Lowest energy at 1 flux quantum per cell in an oblique lattice with plane group p1

A spinless charge in the infinite plane has H = (−i∇ − A)² + V, with

V = −0.4 C₁ + 0.2 C₂ + 0.2 C₃
C₁ = cos x
C₂ = cos y
C₃ = sin(x + y)

The coordinates are the phases bᵢ·r of the cell's reciprocal basis, so ∇² = ∂x² + 0.5∂x∂y + 2∂y², with energies in units of ħ²b₁²/2m. Reciprocal vectors G = (h, j) have integer entries, and |G|² = h² + 0.5hj + 2j². Lengths are in units of 1/b₁. The field B = curl A is uniform, and B times the cell's area is 2π × 1. Bound the bottom E₀ of the spectrum.

Bounds are rounded outwards (lower ones down, upper ones up) unless marked ≈, and the factors exp(−X/2) and √(1 − exp(−X)) below are rounded up. Percentages come from the printed numbers.

The cell's area is 4π²/√1.9375, so B ≈ 0.2215343, and without V the Landau levels are (2n + 1)B. Term by term V ≥ −(0.4×1 + 0.2×1 + 0.2×1) = −0.8, and subdividing the cell proves V ≥ v = −0.705. Hence E₀ ≥ B + v ≥ −0.484. By the diamagnetic inequality, E₀ is also at least its value with no field, which plane waves put above −0.092. To mix the two, let K = (−i∇ − A)² ≥ B and write H = 0.5K + (0.5K + V). The bracket is at least the bottom of −0.5∇² + V, which plane waves put above −0.164. So E₀ ≥ 0.5B − 0.164 ≥ −0.054, better than either.

Let P project on the lowest Landau level. It turns a wave exp(iG·r) into exp(−X/2) times a unitary, with X = |G|²/2B. These are the waves of V and V²:

wave | G² | sum of coefficients' sizes ≤ | X | exp(−X/2) ≤
C₁ | 1 | 1 | 2.26 | 0.324
C₂ | 2 | 1 | 4.51 | 0.105
C₃ | 3.5 | 1 | 7.90 | 0.020
C₄ = sin x | 1 | 1 | 2.26 | 0.324
C₅ = sin y | 2 | 1 | 4.51 | 0.105
C₆ = cos(x − y) | 2.5 | 1 | 5.64 | 0.060
C₇ = cos(x + y) | 3.5 | 1 | 7.90 | 0.020
C₈ = cos 2x | 4 | 1 | 9.03 | 0.011
C₉ = sin(2x + y) | 7 | 1 | 15.8 | 0.001
C₁₀ = cos 2y | 8 | 1 | 18.1 | 0.001
C₁₁ = sin(x + 2y) | 10 | 1 | 22.6 | 0.001
C₁₂ = cos(2x + 2y) | 14 | 1 | 31.6 | 0.001

So ‖PVP‖ ≤ 0.4×0.324 + 0.2×0.105 + 0.2×0.02 = 0.1546. Each wave leaks out of the level with amplitude √(1 − exp(−X)), so the squared coupling to higher levels is at most (0.4×0.947 + 0.2×0.995 + 0.2×1)² ≤ 0.605. It's also at most ‖PV²P‖, and
V² = 0.12 + 0.04 C₄ − 0.08 C₅ − 0.08 C₆ − 0.08 C₇ + 0.08 C₈ − 0.08 C₉ + 0.02 C₁₀ + 0.04 C₁₁ − 0.02 C₁₂
makes that at most 0.12 + 0.04×0.324 + 0.08×0.105 + 0.08×0.06 + 0.08×0.02 + 0.08×0.011 + 0.08×0.001 + 0.02×0.001 + 0.04×0.001 + 0.02×0.001 ≤ 0.149. The two blocks of H are at least B − 0.1546 ≥ 0.0669 and 3B + v ≥ −0.0404. The 2×2 matrix with that diagonal and squared coupling 0.149 gives E₀ ≥ −0.377, which is no improvement. From above, the level's Gaussian state damps each wave by exp(−X). Centred at (0, 1)π, where C₁ ≈ 1.00, C₂ ≈ −1.00 and C₃ ≈ 0, it gives E₀ ≤ 0.178.

The unitaries for (1, 0) and (0, 1) commute up to exp(±2πi × 1), so they reduce to plain phases exp(iθ₁) and exp(iθ₂). Now let P keep N levels. At each θ, Ritz's method gives an upper bound. Any E < (2N + 1)B + v is a lower one if no eigenvalue falls below it on subtracting [PV²P − (PVP)²]/[(2N + 1)B + v − E] (Schur). The best state's energy is stationary in θ, so a grid of half-spacing δ misses it by at most ½Σ|V(G)|(|h| + |j|)²δ² ≈ 0.700δ², an allowance that the lower bounds include.

N | (2N + 1)B + v | E₀ ≥ | E₀ ≤ | width/(B − E₀) | allowance for θ | time
1 | −0.04 | −0.326 | 0.072 | 197% | 0.0024 | 0.8 s
2 | 0.40 | −0.123 | 0.071 | 96% | 0.0024 | 0.7 s
4 | 1.29 | −0.005 | 0.046 | 25% | 0.00026 | 0.9 s
8 | 3.06 | 0.0178 | 0.0228 | 2.5% | 2.9×10⁻⁵ | 1.3 s
32 | 13.69 | 0.019486 | 0.019517 | 0.015% | 2.9×10⁻⁵ | 2.5 s

So 0.019486 ≤ E₀ ≤ 0.019517, and the lattice lowers the energy by between 0.202017 and 0.202049. The lowest level's upper bound alone finds 74% of the proved 0.202017. At other fields:

flux quanta | B | E₀ | B − E₀
0 | 0 | [−0.092, −0.091] | [0.091, 0.092]
1 | 0.2215343 | [0.019486, 0.019517] | [0.202017, 0.202049]
2 | 0.4431 | [0.173, 0.174] | [0.269, 0.271]